Stark shift of formyl cyanide at 60 kV/cm

Treat formyl cyanide (SMILES N#CC=O) as a rigid rotor with principal axes a, b and c, ignoring nuclear spin. Its calculated dipole (B3LYP/def2-SVPD) is 1.06 D along the a axis and 2.23 D along the b axis. With no angular momentum about the field, a state is a function of the field's direction n = (x, y, z) in the frame (a, b, c). In GHz, with its rounded rotational constants, a coupling of 0.5034 per D·kV/cm and L = −i n×∇ on the unit sphere,

H = 66.4 L_x² + 5 L_y² + 4.65 L_z² − 32x − 67.4y.

Bound its lowest eigenvalue E, and how well 60 kV/cm orients the dipole. All claims are about this model, not about experiment.

Bounds, including derived ones and any figure marked "at least", are rounded outwards (lower ones down, upper ones up), and the field term's minimum is rounded down. Gaps and percentages come from the printed bounds.

The field term alone gives E ≥ −74.6108. To use the kinetic energy, take Barta's bound E ≥ min Hψ/ψ with ψ = exp(k·n). The linear part of this local energy is (9.65k_x − 32)x + (71.05k_y − 67.4)y, when k_z = 0, and the rest is −66.4(n×k)_x² − 5(n×k)_y² − 4.65(n×k)_z². Cancelling the linear part, with k ≈ (3.32, 0.949, 0), proves E ≥ −114.8, worse than before. The better choice k = (0.8, 0.6, 0) has

Hψ/ψ ≈ −24.28x − 24.77y − 1.674x² + 4.464xy − 2.976y² − 27.104z².

Add 27.11(x² + y² + z² − 1), which is zero, and complete the squares:

25.44(x + 0.08775y − 0.4773)² + 23.94(y − 0.4729)² + 0.006z² − 38.257.

Done in exact fractions, this gives E ≥ −38.26.

From above, k = (1.3, 0.8, 0) has |⟨n⟩| = coth 2|k| − 1/(2|k|) = 0.676909, with |k| = 1.52643, and energy (0.676909/1.52643)(4.825·1.3² + 35.525·0.8² − 32·1.3 − 67.4·0.8). Hence E ≤ −28.66.

For a convergent ladder, keep the spherical harmonics up to J, and within the rest replace the field term by its minimum, about −74.6108. That lowers H and leaves only shell J + 1 coupled; higher shells lie above 4.65(J + 2)(J + 3) − 74.6108. At J = 0 the coupled levels solve E = −32²/[3(−64.96 − E)] − 67.4²/[3(−3.56 − E)], the rest of shell 1 lies at −3.21, and the bound is the least of all these.

J | lower | Ritz (upper) | gap/|E| | time
0 | −72 | 0 | 246% | 5 ms
1 | −54 | −25 | 99% | 5 ms
2 | −30.4 | −28.9 | 5.1% | 5 ms
3 | −29.289 | −29.254 | 0.12% | 5 ms
4 | −29.26942 | −29.26861 | 0.0028% | 8 ms
5 | −29.269155 | −29.269142 | 4.4×10⁻⁵% | 9 ms
6 | −29.269152 | −29.269151 | 3.4×10⁻⁶% | 10 ms

So the exponentials miss E by 31% from below and 2.1% from above, and the ladder passes them at J = 2 and J = 2. Second-order perturbation theory, −(32²/9.65 + 67.4²/71.05)/3 = −56.7, is too low by at least 27. Harmonic libration about the field, with quanta 26.34 and 90.68, gives half their sum less 74.6108, or −16.1, too high by at least 13. Taken alone, the dipole along a gives [−16.950, −16.949] and the dipole along b gives [−19.031, −19.030]; their sum is too low by at least 6.7.

E is concave in the field, and its slope against the relative field is −√(32² + 67.4²)⟨cos⟩, for the angle between dipole and field. At 59.4 and 60.6 kV/cm it is at least −28.8403 and −29.6996, against at most −29.2691 midway. So (−28.8403 + 29.2691)/0.01 ≤ √(32² + 67.4²)⟨cos⟩ ≤ (−29.2691 + 29.6996)/0.01, and for formyl cyanide ⟨cos⟩ lies in [0.5747, 0.5770]. The last Ritz state has ⟨n⟩ = (0.553, 0.375, 0), uncertified, for a dipole along (0.429, 0.903, 0). The next eigenvalue of this H, 9.65 above E without a field, lies in [−5.090777, −5.090771] by the last row's matrices, which is 24.1783 to 24.1784 above it.

Gaps and ratios use the printed bounds unless stated. Intermediate decimals and uncertified values are each rounded from full precision. The comparisons with E use the table's best bounds, which are tighter than the worked exponentials'.